Building a superpotential for the cut-off Coulomb potential in two dimensions, one function at a time

In the continuum in two dimensions, H = −½∇² + V(r) in atomic units, with V(r) = −1/(r + 2). Bound the lowest level E with m = 0 and with |m| = 2 by factorizing H. Errors are relative to the binding energy.

Bounds are rounded outwards (lower ones down, upper ones up). Errors come from the printed numbers, unless stated otherwise.

For m = 0 and any φ(r), let A = d/dr − 1/(2r) + φ. On reduced radial functions H = ½A†A + L, where L = V + ½(φ′ + φ/r − φ²), so E ≥ inf L (Barta), as A†A ≥ 0. If the solution of Au = 0 has a finite norm and energy, it gives the upper bound ⟨L⟩. Maximizing inf L is a convex problem. Of 27 candidate terms, each step adds the one that does best and can be rounded and proved in interval arithmetic, with near ties going to the shorter formula. A few of the others, picked by rank, are compared with it, using unrounded and uncertified optima. The tables give each step's bounds, L at a few radii, and the time to round and prove the lower bound. Errors are measured from the middle of the node count's interval.

1. Alone, r e^(−0.5r) leaves an error of 21%. Using r/√(4 + r²) instead would make it about the same, and using r/(4 + r²) instead would make it about the same. With φ = 0.3r e^(−0.5r), L = −1/(2 + r) + 0.3e^(−0.5r) − 0.075r e^(−0.5r) − 0.045r²e^(−r) ≥ −0.221, tightest at r ≈ 1.7.
2. Adding r/(100 + r²) removes 81% of the error. That gain would be 99% as large with r e^(−0.01r²), under 1% with 1/√r and under 1% with a constant. With φ = 0.23r e^(−0.5r) + 8r/(100 + r²), L = −1/(2 + r) + 0.23e^(−0.5r) − 0.0575r e^(−0.5r) + 8/(100 + r²) − 0.02645r²e^(−r) − 1.84r²e^(−0.5r)/(100 + r²) − 40r²/(100 + r²)² ≥ −0.19, tightest at r ≈ 0 and 3.0. Here u = √r (100 + r²)⁻⁴ exp(0.92e^(−0.5r) + 0.46r e^(−0.5r)).
3. Adding r/√(4 + r²) removes 92% of the error. That gain would be 96% as large with r e^(−2r), 86% with 1/(5 + r) and under 1% with 1/r. With φ = 0.303r e^(−0.5r) + 13.1r/(100 + r²) − 0.2342r/√(4 + r²), φ′ = 0.1515(2 − r)e^(−0.5r) − 13.1(10 + r)(r − 10)/(100 + r²)² − 0.9368/(4 + r²)^(3/2) and L ≥ −0.18331, tightest at r ≈ 1.3 and 3.6.
4. Adding r e^(−0.01r²) removes 50% of the error. That gain would be 95% as large with r/√(100 + r²). With φ = 0.3026r e^(−0.5r) + 17.6r/(100 + r²) − 0.234r/√(4 + r²) − 0.04456r e^(−0.01r²), φ′ = 0.1513(2 − r)e^(−0.5r) − 17.6(10 + r)(r − 10)/(100 + r²)² − 0.936/(4 + r²)^(3/2) + 0.0008912(r² − 50)e^(−0.01r²) and L ≥ −0.18304, tightest at r ≈ 1.3 and 3.7.

A validated node count gives −0.182768 < E < −0.182767.
step | lower | error | upper | error | L(0.2) | L(1.1) | L(2.4) | L(4.3) | L(8) | time
1 | −0.221 | 21% | u ∉ L² | – | −0.198 | −0.215 | −0.215 | −0.173 | −0.106 | 40 ms
2 | −0.19 | 4.0% | −0.18260 | 0.092% | −0.1786 | −0.1754 | −0.1885 | −0.1860 | −0.1643 | 50 ms
3 | −0.18331 | 0.30% | u ∉ L² | – | −0.18080 | −0.18324 | −0.18307 | −0.18319 | −0.17594 | 0.1 s
4 | −0.18304 | 0.15% | u ∉ L² | – | −0.18061 | −0.18297 | −0.18283 | −0.18298 | −0.18261 | 0.3 s

Refitting without one term multiplies the final unrounded error by 110 (r e^(−0.5r)), 5.0 (r/(100 + r²)), 26 (r/√(4 + r²)) and 2.0 (r e^(−0.01r²)).

For |m| = 2, L = V + ½(φ′ + 5φ/r − φ²).

1. Alone, a constant leaves an error of 5.1%. Using r/√(4 + r²) instead would make it 1.3 times as large, and using 1/(50 + r) instead would make it 1.9 times as large. With φ = 0.27, L = 0.675/r − 0.03645 − 1/(2 + r) ≥ −0.0524, tightest at r ≈ 9.2. Here u = r^(5/2) exp(−0.27r).
2. Adding 1/(2 + r) removes 96% of the error. That gain would be 99% as large with r/(4 + r²). With φ = 0.3135 − 0.627/(2 + r), L = 0.78375/r − 0.049141125 − 1.5675/(r(2 + r)) − 0.8034355/(2 + r) + 0.1169355/(2 + r)² ≥ −0.04997, tightest at r ≈ 9.9. Here u = r^(5/2) (2 + r)^(0.627) exp(−0.3135r).
3. Adding 1/r removes 97% of the error. That gain would be about as large with r/√(4 + r²). With φ = 0.31567 − 0.682/(2 + r) + 0.01997/r, L = 0.03974059955/r² + 0.7828710701/r − 0.04982377445 − 1.69138046/(r(2 + r)) − 0.78471306/(2 + r) + 0.108438/(2 + r)² ≥ −0.049874, tightest at r ≈ 4.9 and 11.

A validated node count gives −0.0498715107 < E < −0.0498715106.
step | lower | error | upper | error | L(3) | L(6.9) | L(11) | L(16) | L(30) | time
1 | −0.0524 | 5.1% | −0.04959 | 0.56% | −0.0115 | −0.0510 | −0.0520 | −0.0498 | −0.0452 | 10 ms
2 | −0.04997 | 0.20% | −0.04987118 | 0.00066% | −0.04840 | −0.049877 | −0.049963 | −0.049874 | −0.049642 | 50 ms
3 | −0.049874 | 0.0050% | −0.0498715073 | 6.7×10⁻⁶% | −0.0498149 | −0.0498729 | −0.0498740 | −0.0498724 | −0.0498622 | 0.1 s

At step 3 the dual optimum (uncertified), the lowest-energy distribution that these terms can't rule out, puts probabilities 0.16 and 0.84 at r ≈ 4.7 and 12. Its ⟨r⟩ ≈ 10.8 and ⟨V⟩ ≈ −0.0839 compare with the true 11.2 and −0.0840.

These factorizations alone put the excitation energy between 0.13272 and 0.13317.